⁴³K in the s1/2–d3/2–f7/2 shell model with a Gaussian force

⁴³K is modelled as five protons and ten neutrons outside an inert ²⁸Si core, in the finite basis of the orbits 1s1/2, 0d3/2 and 0f7/2 at ε = 0, 1.3 and 3.6 MeV. They interact only through the force v exp(−r₁₂²/(0.8 b)²), for oscillator orbitals of length b, with v = −40, −40, 8 and 8 MeV in triplet-even, singlet-even, triplet-odd and singlet-odd states. Bound the ground-state energy E, the lowest of 164,669 levels.

Bounds are rounded outwards (lower ones down, upper ones up). Gaps come from the printed numbers, and each set of other percentages is rounded to sum to 100%, counting any unlisted rest.

Some diagonal elements of the interaction V, in MeV:
d3/2–d3/2, J = 0…3: −1.38, −1.04, −0.32, −1.54
d3/2–f7/2, J = 2…5: −2.13, −0.99, −0.59, −1.46 (T = 0) and 0.24, −0.15, 0.07, −1.19 (T = 1)
f7/2–f7/2, J = 0…7: −1.78, −0.91, −0.52, −0.62, −0.25, −0.65, −0.14, −1.55
Between J = 0 pairs in s1/2, d3/2, f7/2, V ≈ [−2.06, −0.62, −0.80; −0.62, −1.38, −1.65; −0.80, −1.65, −1.78].

Average over all determinants of protons (s1/2)² (d3/2)³, neutrons (s1/2)² (d3/2)⁴ (f7/2)⁴. Pair counts times means of the unrounded V, isospin 0 then 1, are 3·(−2.0580) + 3·(−2.0580) for s1/2–s1/2, 7·(−1.2587) + 21·(−0.3047) for s1/2–d3/2, 4·(−1.0134) + 12·(−0.2596) for s1/2–f7/2, 7.5·(−1.3901) + 13.5·(−0.4958) for d3/2–d3/2, 6·(−1.2194) + 22·(−0.3807) for d3/2–f7/2 and 6·(−0.3024) for f7/2–f7/2. With Σε = 23.5, this centroid gives E ≤ −45.85.

H is the sum over 105 pairs of V + (ε₁ + ε₂)/14, whose lowest eigenvalues, with their (J, T), are at least −3.557 (0⁺, 1), −2.701 (1⁺, 0), −1.949 (1⁺, 0), −1.783 (2⁻, 0) and −1.467 (3⁺, 0). So E ≥ 105·(−3.557) ≥ −373.49. By Sasaki's bound one pair state holds at most (15 − 1)/2 = 7 pairs, so filling the multiplets gives E ≥ 21·(−3.557) + 21·(−2.701) + 21·(−1.949) + 35·(−1.783) + 7·(−1.467) ≥ −245.03.

Minimizing ⟨H⟩ over two-body density matrices that obey necessary conditions gives a lower bound. Coupled to good angular momentum, the matrix has 47 entries, with ⟨T²⟩ ≥ 35/4. D, Q and G require ⟨O†O⟩ ≥ 0 for O = aa, a†a† and a†a, and T1 and T2 require ⟨O†O + OO†⟩ ≥ 0 for a†a†a† and a†a†a, in blocks labelled by the rank, parity and isospin of O. Where a row's optimum clearly violates a block not yet imposed, one is named. The last row gives up isospin averaging, to fix exactly Z = 5 valence protons.
conditions | blocks, largest size | E ≥ | gap | violated eigenvalue | time
D | 18, 4 | −373.43 | 8387% | G(1⁺, 0): −15 | 30 ms
DQ | 36, 4 | −271.41 | 5744% | G(1⁺, 0): −5.3 | 50 ms
DG | 42, 5 | −58.28 | 222% | Q(3⁻, 0): −0.14 | 50 ms
DQG | 60, 5 | −56.63 | 179% | T2(5/2⁻, 1/2): −0.13 | 70 ms
+T1 | 93, 13 | −55.15 | 141% | T2(7/2⁻, 1/2): −0.093 | 0.1 s
+T2 | 132, 38 | −53.27 | 92% | – | 0.5 s
+sharp Z | 144, 76 | −50.84 | 29% | – | 5 s
From above, Hartree–Fock (0.3 s) gives −47.15 and diagonalization in the better parity sector (82,354 states, 13 s) gives −49.71. So −50.84 ≤ E ≤ −49.71 MeV, with the lower bound from the +sharp Z row, whose own certificate isn't printed. Gaps to that upper bound are shares of 3.86 MeV, the trial state's gain below the centroid.

In the trial state, the DQG certificate's squares make up its gap of 6.92 MeV (G 78%, Q 18%, D 4%). Of its 24 G blocks, these matter most. Listed, from unrounded values, are the lowest eigenvalue at the DQ optimum, the MeV lost if the block is dropped, its squares' value in the trial state, and the main transitions in its leading square.
block | eigenvalue | loss | value | transitions
(1⁺, 0) | −5.31 | 3.7 | 0.73 | 44% f7/2→f7/2, 38% s1/2→s1/2, 13% d3/2→s1/2
(1⁺, 1) | −1.45 | 2.8 | 1.70 | 28% f7/2→f7/2, 26% d3/2→d3/2, 23% s1/2→s1/2
(3⁺, 0) | −5.13 | 2.5 | 0.10 | 99% f7/2→f7/2
(2⁻, 0) | −5.04 | 2.3 | 0.36 | 85% f7/2→d3/2, 15% d3/2→f7/2
(2⁻, 1) | −1.38 | 2.2 | 1.30 | 85% f7/2→d3/2, 15% d3/2→f7/2
(3⁻, 0) | −5.22 | 1.7 | 0.63 | 54% f7/2→s1/2, 25% f7/2→d3/2, 11% d3/2→f7/2
(5⁺, 0) | −5.13 | 1.1 | 0.09 | 100% f7/2→f7/2
(4⁻, 0) | −5.22 | 0.68 | 0.08 | 96% f7/2→d3/2

The orbits' occupations (uncertified), and the number of pairs in the fullest J = 0 isotriplet, with I the total spin:
optimum | s1/2 | d3/2 | f7/2 | pairs | ⟨I²⟩
DQ | 2.07 | 4.39 | 8.54 | 78.21 | −1457.6
DQG | 3.66 | 6.23 | 5.11 | 3.56 | 1.2
+T1 | 3.68 | 6.07 | 5.25 | 3.55 | 0.1
+T2 | 3.83 | 6.69 | 4.48 | 3.23 | 2.8
Hartree–Fock | 3.98 | 7.02 | 4.00 | 2.97 | 17.1
diagonalization | 3.94 | 6.72 | 4.34 | 2.97 | 3.8

With ⟨H⟩ ≤ −49.71 added, the last rung proves that the lowest state has, on average, 3.26 to 4.00 nucleons in s1/2, 5.60 to 7.11 in d3/2 and 4.10 to 5.55 in f7/2.